Bounds on the spread of a π₁ hole in benzocyclobutadiene

Benzocyclobutadiene, C₈H₆, has the SMILES C1=Cc2ccccc12, whose order numbers its heavy atoms. It is held planar, with these (y, z) in Å and their images under y → −y: C1 (0.68, 2.12), C3 (−0.71, 0.60), C4 (−1.45, −0.55), C5 (−0.69, −1.77). Hydrogens lie on the outer bisectors, with C–H = 1.09 Å. Ĥ is the Coulomb Hamiltonian of 8 π electrons (46 more are frozen) in 8 orbitals: π₁² π₂² π₃² π₄² of Hartree–Fock (RHF) in cc-pVDZ, and the 4 virtual π combinations closest to the STO-3G space. Its rounded integrals define a finite-basis problem, not the continuum one. Energies are in eV, with totals counted from E(RHF) = −306.358 Eh. The Fock levels are π₁ −14.37 (22% each on C3 and C8), π₂ −11.33 (23% each on C5 and C6), π₃ −9.30 (32% each on C4 and C7), π₄ −7.34, π₅ 4.73 (23% each on C1 and C2), π₆ 6.94 (30% each on C4 and C7), π₇ 8.67 (24% each on C5 and C6) and π₈ 13.48 (20% each on C3 and C8). Percentages are uncertified weights of orbitals on atoms and, below, of vectors in excitations i → a of the RHF determinant (only the largest are listed).

ψ is the lowest of 900 ¹A₁ states (in C₂v). An electron is suddenly removed from π₁. Bound the probability F(t) that the ion is left less than t above ψ, from k Lanczos steps on the normalized hole state. Their diagonal and off-diagonal elements a_k and b_k are fixed by its first 2k energy moments (ψ comes from an untimed, verified diagonalization). Bounds are rounded outwards. Widths are taken from the printed bounds; other table entries, intermediate steps and diagnostics use unrounded values.

The π₁ spin orbital has occupation 0.9801, and its hole spreads over 1176 ²B₁ states with mean a₁ = 14.744, against Koopmans' 14.37. The variance, b₁² = 2.850², is 18% π₂ π₃ → π₅, 17% π₂ π₄ → π₆ and 14% π₃ π₄ → π₇. By Cantelli, F(11) ≤ 2.850²/(2.850² + 3.744²) ≈ 0.367 and F(23) ≥ 8.256²/(2.850² + 8.256²) ≈ 0.893.

With a₂ = 21.974 and b₂ = 6.484, the orthonormal polynomials at t = 17 are p₁ = 2.256/2.850 = 0.7916 and p₂ = (−4.974×0.7916 − 2.850)/6.484 = −1.0468. So a line at 17 can hold at most 1/(1 + 0.7916² + 1.0468²) ≈ 0.368. It does so when the Lanczos matrix is extended to 3×3 with the diagonal element 17 − 6.484×0.7916/(−1.0468) ≈ 21.9, which gives the rounded weights 0.6113 at 12.9, 0.3674 at 17 and 0.0214 at 28.7. By the Chebyshev–Markov–Stieltjes inequalities, its weight below t, without and with that line, encloses the true one: F(17) is in [0.611, 0.979]. No gap is needed.

The chain goes on with (a, b) = (29.4, 8.6), (33.5, 12.2), …, and 32 steps take 22 ms. The table bounds F(t), and its last row the most that any cell of a fine partition of the energy axis can hold:
t | k = 1 | k = 2 | k = 4 | k = 8 | k = 16 | k = 32
11 | [0, 0.367] | [0, 0.170] | [0, 0.035] | [0, 0.015] | [0, 0.008] | [0.006, 0.007]
13 | [0, 0.728] | [0, 0.650] | [0, 0.589] | [0, 0.564] | [0.003, 0.480] | [0.006, 0.047]
14 | [0, 0.937] | [0.001, 0.927] | [0.195, 0.834] | [0.300, 0.800] | [0.461, 0.758] | [0.723, 0.730]
15 | [0.007, 1] | [0.187, 0.961] | [0.504, 0.869] | [0.567, 0.835] | [0.645, 0.792] | [0.729, 0.731]
16 | [0.162, 1] | [0.446, 0.971] | [0.623, 0.907] | [0.662, 0.874] | [0.696, 0.841] | [0.729, 0.750]
17 | [0.385, 1] | [0.611, 0.979] | [0.683, 0.947] | [0.712, 0.921] | [0.736, 0.894] | [0.814, 0.835]
19 | [0.690, 1] | [0.768, 0.992] | [0.779, 0.988] | [0.809, 0.980] | [0.839, 0.969] | [0.876, 0.950]
23 | [0.893, 1] | [0.893, 1] | [0.939, 0.997] | [0.952, 0.994] | [0.964, 0.991] | [0.972, 0.986]
any one line | ≤ 1 | ≤ 0.93 | ≤ 0.80 | ≤ 0.73 | ≤ 0.69 | ≤ 0.46

Diagonalization (uncertified) finds the main lines 0.46 at 13.03 (42% π₁ hole), 0.27 at 13.83 (25% π₃ π₄ → π₅), 0.091 at 16.24 (30% π₃ π₄ → π₇) and 0.049 at 17.89 (28% π₃ π₄ → π₅). At k = 32, the moments prove that no state of the ion holds half of the π₁ hole, so the orbital picture fails for it.

For each hole, the same bounds on F at a window's two ends bound the weight in it:
hole | occupation | a₁ | b₁ | k | heaviest Ritz line | window | weight in it
π₁ | 0.980 | 14.74 | 2.85 | 32 | 0.456 at 13.03 | 11 to 15 | [0.723, 0.725]
π₂ | 0.968 | 11.92 | 2.73 | 32 | 0.846 at 10.98 | 9 to 13 | [0.846, 0.853]
π₃ | 0.964 | 10.01 | 2.95 | 32 | 0.935 at 9.29 | 7 to 11 | [0.934, 0.935]
π₄ | 0.948 | 8.23 | 2.60 | 32 | 0.960 at 7.74 | 6 to 10 | [0.960, 0.961]